A lower bound worked in full for BeGeH₂ with Ge–H at 3 Å, (4e, 4o)

The model geometry is Cs, with these bond lengths in Å: Be–Ge 2.04; each Ge–H 1.76. Angles: H1–Ge–H2 72°, H1–Ge–Be 47°. From there Ge–H1 and Ge–H2 are set to 3 Å, the pieces moving rigidly. H is the Coulomb Hamiltonian of 4 electrons in the 4 natural orbitals of a ¹A′ CASSCF/cc-pVDZ solution, with 17 inner orbitals (13 a′, 4 a″) kept full.

Orbitals (Cs labels; main atomic weights):
1 (a′): mixed; H 1s 59%, Ge 4p 17%
2 (a″): σ(Ge–H); H 1s 65%, Ge 4p 20%
3 (a″): mixed; Ge 4p 40%, H 1s 34%
4 (a′): σ*(Ge–H); H 1s 40%, Ge 4p 26%, Be 2s 18%

With E_pq = Σ_σ a†_pσ a_qσ, and leaving out the constant energy of the nuclei and inner orbitals, H = Σ h_pq E_pq + ½ Σ (pq|rs)(E_pq E_rs − δ_qr E_ps). The integrals below, rounded to whole millihartrees (mEh), define this finite model, whose lower bounds say nothing about the continuum. Those not related to them by permutation symmetry are zero.
h₁₁ = −1113, h₂₂ = −1106, h₃₃ = −877, h₄₄ = −903, h₁₄ = −43, h₂₃ = −65
(11|11) = 295, (22|22) = 296, (33|33) = 293, (44|44) = 311, (11|22) = 290, (11|33) = 275, (11|44) = 297, (22|33) = 284, (22|44) = 292, (33|44) = 287
(12|12) = 102, (13|13) = 55, (14|14) = 69, (23|23) = 74, (24|24) = 63, (34|34) = 83
(11|14) = 29, (11|23) = 42, (12|13) = 64, (12|24) = 68, (12|34) = 87, (13|24) = 58, (13|34) = 60, (14|22) = 40, (14|23) = 63, (14|33) = 29, (14|44) = 28, (22|23) = 40, (23|33) = 21, (23|44) = 42, (24|34) = 65

Enclose its lowest singlet energy E by a trial state and a certificate short enough to check.

Energy bounds are rounded outwards (lower ones down, upper ones up), and floors on eigenvalues and the certificate's constant are rounded down. Gaps come from the printed energies.

The determinant Φ with occupations |2200⟩ has E₀ = 2h₁₁ + 2h₂₂ + (11|11) + (22|22) + 4(11|22) − 2(12|12) = −2891. These orthogonal functions have its spin:
E₃₂²Φ/2, with coupling to Φ (23|23) = 74, lies −2h₂₂ + 2h₃₃ − (22|22) + (33|33) − 4(11|22) + 4(11|33) + 2(12|12) − 2(13|13) = 489 above it
E₃₁E₄₂Φ, with squared norm 4 and coupling to Φ 4(13|24) − 2(14|23) = 106
E₄₁²Φ/2, with coupling to Φ (14|14) = 69
E₃₁²E₄₂²Φ/4, with coupling to Φ 0
E₄₂²Φ/2, with coupling to Φ (24|24) = 63
On Φ and these, H − E₀ has the lower triangle [0; 74, 489; 106, −300, 2284; 69, 0, −300, 522; 0, 69, 106, 74, 917; 63, 83, 58, 102, 55, 515]. The coefficients 1, −0.19, −0.09, −0.17, 0.04, −0.05 give E ≤ −2891 − 41.6116/1.1015 ≤ −2928.77. Full CI, which is numerically exact, gives E ≤ −2956.447, so the correlation energy E₀ − E is 65.447 mEh.

On 4 electrons, H is a sum over pairs of K = (h + h′)/3 + v, where h and h′ act on the pair's two electrons and v is their repulsion. A singlet has on average 3 singlet and 3 triplet pairs. Each costs at least K's lowest eigenvalue for its spin (the D condition). The normalized pair 11 has 2×(−1113)/3 + 295 = −447.0, and 12 has (−1113 − 1106)/3 + 290 ± 102. Here are K's blocks, as rounded lower triangles, each with a floor on its eigenvalues that was proved by exact elimination.
Singlet 11, 14, 22, 23, 33, 44: [−447.0; 20.7, −306.0; 102.0, 96.2, −441.3; 90.5, 145.0, 25.9, −303.0; 55.0, 84.9, 74.0, −0.9, −291.7; 69.0, 19.3, 63.0, 91.9, 83.0, −291.0] ≥ −586.7
Singlet 12, 13, 24, 34: [−347.7; 84.3, −333.3; 93.7, 150.0, −314.7; 121.0, 74.7, 85.3, −223.3] ≥ −474.5
Triplet 12, 13, 24, 34: [−551.7; −43.7, −443.3; 42.3, 24.0, −440.7; −5.0, 45.3, −44.7, −389.3] ≥ −586.8
Triplet 14, 23: [−444.0; 29.0, −451.0] ≥ −476.8
So E ≥ −3×586.7 − 3×586.8 = −3520.5, a gap of 862% of the correlation energy.

Holes give the Q condition. The full shell has the Fock elements F₁₁ = −1113 + 295 + 2×290 − 102 + 2×275 − 55 + 2×297 − 69 = 680, F₂₂ = −1106 + 296 + 2×290 − 102 + 2×284 − 74 + 2×292 − 63 = 683, F₃₃ = −877 + 293 + 2×275 − 55 + 2×284 − 74 + 2×287 − 83 = 896, F₄₄ = −903 + 311 + 2×297 − 69 + 2×292 − 63 + 2×287 − 83 = 945, F₁₄ = 24 and F₂₃ = 35, and the energy tr(h + F) = −795. Its 4 holes have −F for h and the same repulsion, and form 3 singlet and 3 triplet pairs.
Singlet 11, 14, 22, 23, 33, 44: [−158.3; 29.7, −175.7; 102.0, 96.2, −159.3; 90.5, 145.0, 40.1, −168.3; 55.0, 84.9, 74.0, 13.2, −304.3; 69.0, 28.3, 63.0, 91.9, 83.0, −319.0] ≥ −436.4
Singlet 12, 13, 24, 34: [−62.3; 94.3, −195.3; 100.0, 150.0, −187.7; 121.0, 81.0, 95.3, −243.7] ≥ −343.7
Triplet 12, 13, 24, 34: [−266.3; −33.7, −305.3; 36.0, 24.0, −313.7; −5.0, 39.0, −34.7, −409.7] ≥ −438.3
Triplet 14, 23: [−313.7; 29.0, −316.3] ≥ −344.1
So E ≥ −795 − 3×436.4 − 3×438.3 = −3419.1, a gap of 707%.

Subtracting squares first does better. Let γ_pq = ⟨E_pq⟩ and Γ_pq,rs = Σ_στ ⟨a†_pσ a†_qτ a_sτ a_rσ⟩ = Γ_qp,sr = Γ_rs,pq in a real state, so that ⟨H⟩ = Σ h_pq γ_pq + ½ Σ (pr|qs) Γ_pq,rs. ‖B‖² is ⟨B†B⟩ summed over any spin components, and P†_pq = a†_p↑a†_q↓ + a†_q↑a†_p↓ (one term if p = q).
s₁ = ‖P†₁₂ + 0.63P†₂₄ + 0.58P†₁₃ + 0.33P†₃₄‖² = 3.6844 − 1.3364γ₁₁ − 1.3969γ₂₂ − 0.4453γ₃₃ − 0.5058γ₄₄ − 1.6428γ₁₄ − 1.5758γ₂₃ + Γ₁₂,₁₂ + Γ₁₂,₂₁ + 0.3364Γ₁₃,₁₃ + 0.3364Γ₁₃,₃₁ + 0.3969Γ₂₄,₂₄ + 0.3969Γ₂₄,₄₂ + 0.1089Γ₃₄,₃₄ + 0.1089Γ₃₄,₄₃ + 1.16Γ₁₂,₁₃ + 1.26Γ₁₂,₂₄ + 1.16Γ₁₂,₃₁ + 0.66Γ₁₂,₃₄ + 1.26Γ₁₂,₄₂ + 0.66Γ₁₂,₄₃ + 0.7308Γ₁₃,₂₄ + 0.3828Γ₁₃,₃₄ + 0.7308Γ₁₃,₄₂ + 0.3828Γ₁₃,₄₃ + 0.4158Γ₂₄,₃₄ + 0.4158Γ₂₄,₄₃
s₂ = ‖P†₁₁ + 0.91P†₂₂ + 0.28P†₃₃ + 0.26P†₄₄‖² = 1.9741 − γ₁₁ − 0.8281γ₂₂ − 0.0784γ₃₃ − 0.0676γ₄₄ + 0.5Γ₁₁,₁₁ + 0.41405Γ₂₂,₂₂ + 0.0392Γ₃₃,₃₃ + 0.0338Γ₄₄,₄₄ + 0.91Γ₁₁,₂₂ + 0.28Γ₁₁,₃₃ + 0.26Γ₁₁,₄₄ + 0.2548Γ₂₂,₃₃ + 0.2366Γ₂₂,₄₄ + 0.0728Γ₃₃,₄₄
s₃ = ‖P†₂₂ + 0.98P†₁₄ + 0.55P†₂₃ + 0.22P†₃₃‖² = 3.5742 − 0.9604γ₁₁ − 1.3025γ₂₂ − 0.3509γ₃₃ − 0.9604γ₄₄ − 1.342γ₂₃ + 0.9604Γ₁₄,₁₄ + 0.9604Γ₁₄,₄₁ + 0.5Γ₂₂,₂₂ + 0.3025Γ₂₃,₂₃ + 0.3025Γ₂₃,₃₂ + 0.0242Γ₃₃,₃₃ + 1.96Γ₁₄,₂₂ + 1.078Γ₁₄,₂₃ + 1.078Γ₁₄,₃₂ + 0.4312Γ₁₄,₃₃ + 1.1Γ₂₂,₂₃ + 0.22Γ₂₂,₃₃ + 0.242Γ₂₃,₃₃
s₄ = ‖P†₁₁ + 0.84P†₁₄ + 0.56P†₂₃ + 0.15P†₄₄‖² = 3.0609 − 1.7056γ₁₁ − 0.3136γ₂₂ − 0.3136γ₃₃ − 0.7281γ₄₄ − 1.932γ₁₄ + 0.5Γ₁₁,₁₁ + 0.7056Γ₁₄,₁₄ + 0.7056Γ₁₄,₄₁ + 0.3136Γ₂₃,₂₃ + 0.3136Γ₂₃,₃₂ + 0.01125Γ₄₄,₄₄ + 1.68Γ₁₁,₁₄ + 1.12Γ₁₁,₂₃ + 0.15Γ₁₁,₄₄ + 0.9408Γ₁₄,₂₃ + 0.9408Γ₁₄,₃₂ + 0.252Γ₁₄,₄₄ + 0.168Γ₂₃,₄₄
s₅ = ‖P†₂₃ + 0.66P†₁₁ + 0.52P†₂₂ + 0.2P†₄₄‖² = 2.746 − 0.4356γ₁₁ − 1.2704γ₂₂ − γ₃₃ − 0.04γ₄₄ − 1.04γ₂₃ + 0.2178Γ₁₁,₁₁ + 0.1352Γ₂₂,₂₂ + Γ₂₃,₂₃ + Γ₂₃,₃₂ + 0.02Γ₄₄,₄₄ + 0.3432Γ₁₁,₂₂ + 1.32Γ₁₁,₂₃ + 0.132Γ₁₁,₄₄ + 1.04Γ₂₂,₂₃ + 0.104Γ₂₂,₄₄ + 0.4Γ₂₃,₄₄
s₆ = ‖P†₁₂ − 0.91P†₂₄ − 0.84P†₁₃ + 0.19P†₃₄‖² = 5.1396 − 1.7056γ₁₁ − 1.8281γ₂₂ − 0.7417γ₃₃ − 0.8642γ₄₄ + 2.1392γ₁₄ + 2.0258γ₂₃ + Γ₁₂,₁₂ + Γ₁₂,₂₁ + 0.7056Γ₁₃,₁₃ + 0.7056Γ₁₃,₃₁ + 0.8281Γ₂₄,₂₄ + 0.8281Γ₂₄,₄₂ + 0.0361Γ₃₄,₃₄ + 0.0361Γ₃₄,₄₃ − 1.68Γ₁₂,₁₃ − 1.82Γ₁₂,₂₄ − 1.68Γ₁₂,₃₁ + 0.38Γ₁₂,₃₄ − 1.82Γ₁₂,₄₂ + 0.38Γ₁₂,₄₃ + 1.5288Γ₁₃,₂₄ − 0.3192Γ₁₃,₃₄ + 1.5288Γ₁₃,₄₂ − 0.3192Γ₁₃,₄₃ − 0.3458Γ₂₄,₃₄ − 0.3458Γ₂₄,₄₃
s₇ = ‖E₂₃ + 0.23E₄₁ + 0.14E₃₂‖² = 0.0529γ₁₁ + 0.0196γ₂₂ + γ₃₃ + 0.0529Γ₁₄,₄₁ + 1.0196Γ₂₃,₃₂ + 0.46Γ₁₂,₄₃ + 0.0644Γ₁₃,₄₂ + 0.28Γ₂₂,₃₃
s₈ = ‖E₃₄ − 0.65E₄₃ + 0.62E₂₄‖² = 0.4225γ₃₃ + 1.3844γ₄₄ + 0.3844Γ₂₄,₄₂ + 1.4225Γ₃₄,₄₃ − 0.806Γ₂₃,₄₄ + 1.24Γ₂₄,₄₃ − 1.3Γ₃₃,₄₄
s₉ = ‖P†₁₃ − 0.92P†₂₄ − 0.02P†₃₄‖² = 3.6936 − γ₁₁ − 0.8464γ₂₂ − 1.0004γ₃₃ − 0.8468γ₄₄ + 0.04γ₁₄ − 0.0368γ₂₃ + Γ₁₃,₁₃ + Γ₁₃,₃₁ + 0.8464Γ₂₄,₂₄ + 0.8464Γ₂₄,₄₂ + 0.0004Γ₃₄,₃₄ + 0.0004Γ₃₄,₄₃ − 1.84Γ₁₃,₂₄ − 0.04Γ₁₃,₃₄ − 1.84Γ₁₃,₄₂ − 0.04Γ₁₃,₄₃ + 0.0368Γ₂₄,₃₄ + 0.0368Γ₂₄,₄₃

In ⟨H⟩ − 110.7s₁ − 88s₂ − 52s₃ − 50s₄ − 32s₅ − 10s₆ − 20.7s₇ − 7s₈ − 7.8s₉, these coefficients change:
constant: −3.6844×110.7 − 1.9741×88 − 3.5742×52 − 3.0609×50 − 2.746×32 − 5.1396×10 − 3.6936×7.8 ≥ −1088.57
γ₁₁: −1113 + 1.3364×110.7 + 88 + 0.9604×52 + 1.7056×50 + 0.4356×32 + 1.7056×10 − 0.0529×20.7 + 7.8 ≈ −704.14
γ₂₂: −1106 + 1.3969×110.7 + 0.8281×88 + 1.3025×52 + 0.3136×50 + 1.2704×32 + 1.8281×10 − 0.0196×20.7 + 0.8464×7.8 ≈ −729.95
γ₃₃: −877 + 0.4453×110.7 + 0.0784×88 + 0.3509×52 + 0.3136×50 + 32 + 0.7417×10 − 20.7 − 0.4225×7 + 1.0004×7.8 ≈ −763.32
γ₄₄: −903 + 0.5058×110.7 + 0.0676×88 + 0.9604×52 + 0.7281×50 + 0.04×32 + 0.8642×10 − 1.3844×7 + 0.8468×7.8 ≈ −747.88
γ₁₄: −86 + 1.6428×110.7 + 1.932×50 − 2.1392×10 − 0.04×7.8 ≈ 170.75
γ₂₃: −130 + 1.5758×110.7 + 1.342×52 + 1.04×32 − 2.0258×10 + 0.0368×7.8 ≈ 127.53
Γ₁₁,₁₁: 147.5 − 0.5×88 − 0.5×50 − 0.2178×32 ≈ 71.53
Γ₁₂,₁₂: 290 − 110.7 − 10 = 169.3
Γ₁₂,₂₁: 102 − 110.7 − 10 = −18.7
Γ₁₃,₁₃: 275 − 0.3364×110.7 − 0.7056×10 − 7.8 ≈ 222.9
Γ₁₃,₃₁: 55 − 0.3364×110.7 − 0.7056×10 − 7.8 ≈ 2.9
Γ₁₄,₁₄: 297 − 0.9604×52 − 0.7056×50 ≈ 211.78
Γ₁₄,₄₁: 69 − 0.9604×52 − 0.7056×50 − 0.0529×20.7 ≈ −17.32
Γ₂₂,₂₂: 148 − 0.41405×88 − 0.5×52 − 0.1352×32 ≈ 81.24
Γ₂₃,₂₃: 284 − 0.3025×52 − 0.3136×50 − 32 = 220.59
Γ₂₃,₃₂: 74 − 0.3025×52 − 0.3136×50 − 32 − 1.0196×20.7 ≈ −10.52
Γ₂₄,₂₄: 292 − 0.3969×110.7 − 0.8281×10 − 0.8464×7.8 ≈ 233.18
Γ₂₄,₄₂: 63 − 0.3969×110.7 − 0.8281×10 − 0.3844×7 − 0.8464×7.8 ≈ 1.49
Γ₃₃,₃₃: 146.5 − 0.0392×88 − 0.0242×52 ≈ 141.79
Γ₃₄,₃₄: 287 − 0.1089×110.7 − 0.0361×10 − 0.0004×7.8 ≈ 274.58
Γ₃₄,₄₃: 83 − 0.1089×110.7 − 0.0361×10 − 1.4225×7 − 0.0004×7.8 ≈ 60.62
Γ₄₄,₄₄: 155.5 − 0.0338×88 − 0.01125×50 − 0.02×32 ≈ 151.32
Γ₁₁,₁₄: 58 − 1.68×50 = −26
Γ₁₁,₂₂: 102 − 0.91×88 − 0.3432×32 ≈ 10.94
Γ₁₁,₂₃: 128 − 1.12×50 − 1.32×32 = 29.76
Γ₁₁,₃₃: 55 − 0.28×88 = 30.36
Γ₁₁,₄₄: 69 − 0.26×88 − 0.15×50 − 0.132×32 ≈ 34.4
Γ₁₂,₁₃: 84 − 1.16×110.7 + 1.68×10 ≈ −27.61
Γ₁₂,₂₄: 136 − 1.26×110.7 + 1.82×10 ≈ 14.72
Γ₁₂,₃₁: 128 − 1.16×110.7 + 1.68×10 ≈ 16.39
Γ₁₂,₃₄: 116 − 0.66×110.7 − 0.38×10 ≈ 39.14
Γ₁₂,₄₂: 80 − 1.26×110.7 + 1.82×10 ≈ −41.28
Γ₁₂,₄₃: 126 − 0.66×110.7 − 0.38×10 − 0.46×20.7 ≈ 39.62
Γ₁₃,₂₄: 174 − 0.7308×110.7 − 1.5288×10 + 1.84×7.8 ≈ 92.16
Γ₁₃,₃₄: 120 − 0.3828×110.7 + 0.3192×10 + 0.04×7.8 ≈ 81.13
Γ₁₃,₄₂: 126 − 0.7308×110.7 − 1.5288×10 − 0.0644×20.7 + 1.84×7.8 ≈ 42.83
Γ₁₃,₄₃: 58 − 0.3828×110.7 + 0.3192×10 + 0.04×7.8 ≈ 19.13
Γ₁₄,₂₂: 136 − 1.96×52 = 34.08
Γ₁₄,₂₃: 174 − 1.078×52 − 0.9408×50 ≈ 70.9
Γ₁₄,₃₂: 116 − 1.078×52 − 0.9408×50 ≈ 12.9
Γ₁₄,₃₃: 120 − 0.4312×52 ≈ 97.58
Γ₁₄,₄₄: 56 − 0.252×50 = 43.4
Γ₂₂,₂₃: 80 − 1.1×52 − 1.04×32 = −10.48
Γ₂₂,₃₃: 74 − 0.2548×88 − 0.22×52 − 0.28×20.7 ≈ 34.34
Γ₂₂,₄₄: 63 − 0.2366×88 − 0.104×32 ≈ 38.85
Γ₂₃,₃₃: 42 − 0.242×52 ≈ 29.42
Γ₂₃,₄₄: 130 − 0.168×50 − 0.4×32 + 0.806×7 ≈ 114.44
Γ₂₄,₃₄: 84 − 0.4158×110.7 + 0.3458×10 − 0.0368×7.8 ≈ 41.14
Γ₂₄,₄₃: 130 − 0.4158×110.7 + 0.3458×10 − 1.24×7 − 0.0368×7.8 ≈ 78.46
Γ₃₃,₄₄: 83 − 0.0728×88 + 1.3×7 ≈ 85.69
Sharing each, unrounded, among its equal moments gives new integrals, and a new K.
Singlet 11, 14, 22, 23, 33, 44: [−326.37; 21.86, −289.54; 10.94, 24.10, −324.16; 21.04, 41.90, 22.65, −287.68; 30.36, 69.00, 34.34, 50.86, −225.29; 34.40, 70.94, 38.85, 80.92, 85.69, −195.94] ≥ −337.01
Singlet 12, 13, 24, 34: [−327.43; 15.64, −263.34; 15.18, 67.50, −257.94; 39.38, 78.59, 81.06, −168.53] ≥ −337.00
Triplet 12, 13, 24, 34: [−290.03; −0.74, −269.15; −0.46, 24.67, −260.92; −0.24, 2.54, 2.60, −289.77] ≥ −290.34
Triplet 14, 23: [−254.91; 29.00, −266.65] ≥ −290.37
So E ≥ −1088.57 − 3×337.01 − 3×290.37 = −2970.71, a gap of 22%, and with the short trial state −2970.71 ≤ E ≤ −2928.77.

What each square buys, with the weights optimized afresh each time:
square | E ≥ with those up to it | E ≥ with all but it
s₁ | −3186 | −3300
s₂ | −3080.8 | −3100.3
s₃ | −3041.9 | −3032.4
s₄ | −3013.9 | −3035.3
s₅ | −2990.4 | −3005.7
s₆ | −2982.2 | −2988.0
s₇ | −2976.2 | −2981.7
s₈ | −2969.9 | −2975.7
s₉ | −2969.5 | −2969.9

A semidefinite program over all squares of aa, a†a† and a†a (DQG) certifies −2957.041 (a gap of 0.91%, in 0.04 s). Adding T1 and T2′, the sums of two squares of cubic operators whose three-electron terms cancel, gives −2956.449 (within 0.002 mEh).